Closed-form bounds for a C₂₄H₁₈ hydrocarbon with four hexagons in the Hubbard model

The molecule is C₂₄H₁₈, with the SMILES C=Cc1cc2c(C=Cc3ccccc3)cccc2c2ccccc12. Its 24 carbons, numbered in that order, have one π orbital each, and the 27 bonds are 1–2–…–14, 15–16–…–24, 3–24, 5–18, 6–15, 9–14 and 19–24. The Hamiltonian is H = −t Σ hᵢⱼ + U Σ nᵢ↑nᵢ↓, where hᵢⱼ = Σσ (c†ᵢσ cⱼσ + h.c.) hops along a bond. Here t = 1 and U = 3, so energies are in units of t.

We bracket E₀, the lowest energy of this finite lattice model with 24 π electrons, from the bond graph and its spectrum. Working figures are rounded, while bounds come from interval arithmetic.

Bounds are rounded outwards (lower ones down, upper ones up), and working figures to the nearest. Gaps and percentages come from the printed bounds.

The graph is bipartite, with the 12 atoms 1, 3, 5, 7, 9, 11, 13, 15, 17, 19, 21 and 23 on one sublattice and 12 on the other, so by Lieb's theorem the ground state has spin 0. Its adjacency matrix A has no zero eigenvalues, and the eigenvalues are ±x, where y = x² solves y¹² − 27y¹¹ + 314y¹⁰ − … + 100 = 0. So x = 2.50030, 2.17201, 2.02739, 1.74142, 1.54883, 1.29711, 1.21546, 1 (twice), 0.89255, 0.61908 and 0.38655. Dropping the repulsion gives E₀ ≥ −2Σx ≥ −32.802.

Langer and Mattis's bound splits H − 18 by spin, into two copies of Tσ + 0.75Σsᵢ(nᵢσ − ½), where Tσ is one spin's hopping and sᵢ = 2nᵢ,−σ − 1 = ±1 is conserved. With s the diagonal matrix of those signs, each is at least −½tr√(A² + 0.5625 − 0.75(As + sA)). Changing sign on one sublattice reverses only the last term, so by concavity it can be dropped:
E₀ ≥ 18 − tr√(A² + 0.5625) ≈ 18 − 2(2.61036 + 2.29785 + 2.16167 + 1.89606 + 1.72086 + 1.49833 + 1.42823 + 2×1.25000 + 1.16582 + 0.97250 + 0.84375) = −20.19086, and the certified bound is E₀ ≥ −20.191.

Counting closed walks avoids the eigenvalues. From tr A² = 54, Jensen's inequality gives E₀ ≥ 18 − 24√(9/4 + 0.5625) ≥ −22.250. The graph has 27 bonds, 37 two-bond paths, 52 three-bond paths, seven three-armed stars and four 6-cycles, so tr A⁴ = 2×27 + 4×37 = 202 and tr A⁶ = 2×27 + 12×37 + 6×52 + 12×7 + 12×4 = 942. The Gauss rule with these moments of y = x² has nodes at the roots of 483y² − 2925y + 2516, 1.0381 and 5.0178, with weights 16.6916 and 7.3084. It can only overestimate √(y + 0.5625), whose fourth derivative is negative, so E₀ ≥ −20.382, which recovers 91% of the 2.059 that Jensen lost.

For upper bounds, let the two spins fill the negative levels of −A with opposite staggered potentials ±Δ. At Δ = 0.9, with ω = √(x² + Δ²), each eigenvalue ±x contributes −x²/ω to the hopping energy and Δ/ω to the total staggered moment.

x | eigenvalues | ω | x²/ω | Δ/ω
2.50030 | 2 | 2.657 | 2.353 | 0.339
2.17201 | 2 | 2.351 | 2.007 | 0.383
2.02739 | 2 | 2.218 | 1.853 | 0.406
1.74142 | 2 | 1.960 | 1.547 | 0.459
1.54883 | 2 | 1.791 | 1.339 | 0.503
1.29711 | 2 | 1.579 | 1.066 | 0.570
1.21546 | 2 | 1.512 | 0.977 | 0.595
1.00000 | 4 | 1.345 | 0.743 | 0.669
0.89255 | 2 | 1.268 | 0.628 | 0.710
0.61908 | 2 | 1.092 | 0.351 | 0.824
0.38655 | 2 | 0.980 | 0.152 | 0.918

The hopping energy is −27.518, and the moment per atom is m = 0.5871. Each atom's double occupancy is (1 − mᵢ²)/4, and uneven moments only lower the total, so this spin-density wave's repulsion is at most 18(1 − m²) ≈ 11.796, and E₀ ≤ −15.721. A self-consistent unrestricted determinant reaches −15.781, with |n↑ − n↓| = 0.77 (1), 0.64 (8), 0.63 (7), 0.62 (2, 4), 0.60 (15), 0.59 (10, 14, 17), 0.58 (20, 23), 0.57 (12, 16), 0.56 (11, 13, 21, 22), 0.50 (3), 0.49 (6), 0.48 (5, 18) and 0.47 (9, 19, 24) on the atoms in brackets.

The free determinant Φ can also be mixed with Σ(nᵢ↑ − ½)(nᵢ↓ − ½)Φ. Φ's bond orders pᵢⱼ = (sign A)ᵢⱼ run from 0.428 on 2–3 to 0.897 on 1–2. Before rounding, they have Σp⁴ = 4.535 over all pairs and Σp³ = 6.652 over bonds. By Wick's theorem the new state has norm² v = (24 + 2×4.535)/16 = 2.067, and lies (32.801 + 2×6.652)/(4v) = 5.576 above Φ. This two-state mixture has about −14.801 + 2.788 − √(2.788² + 9v), and gives E₀ ≤ −17.148.

A product of singlets puts the six-electron ground state on the hexagons {5, 6, 15, 16, 17, 18}, {9, 10, 11, 12, 13, 14} and {19, 20, 21, 22, 23, 24} (at most −4.4333 each) and the two-electron one on 1–2, 3–4 and 7–8 (1.5 − √6.25 = −1.0000 each). The other six bonds average to zero, so E₀ ≤ −16.299.

With the two-state mixture, −20.191 ≤ E₀ ≤ −17.148, a gap of 18% of that state's binding energy from separate atoms. Redoing the closed-form constructions at other U, with Δ retuned (to 0, the free determinant, for U ≤ 2), gives:

U | E₀ ≥ | ≤ spin-density wave | ≤ two-state mixture | ≤ product of singlets | gap to the best of these
0.5 | −29.980 | −29.801 | −29.892 | −27.122 | 0.29%
1 | −27.497 | −26.801 | −27.150 | −24.487 | 1.3%
2 | −23.395 | −20.801 | −22.018 | −19.936 | 6.3%
4 | −17.651 | −12.436 | −12.404 | −13.491 | 31%
8 | −11.402 | −6.599 | 6.153 | −7.560 | 51%
16 | −6.404 | −3.355 | 42.816 | −3.919 | 63%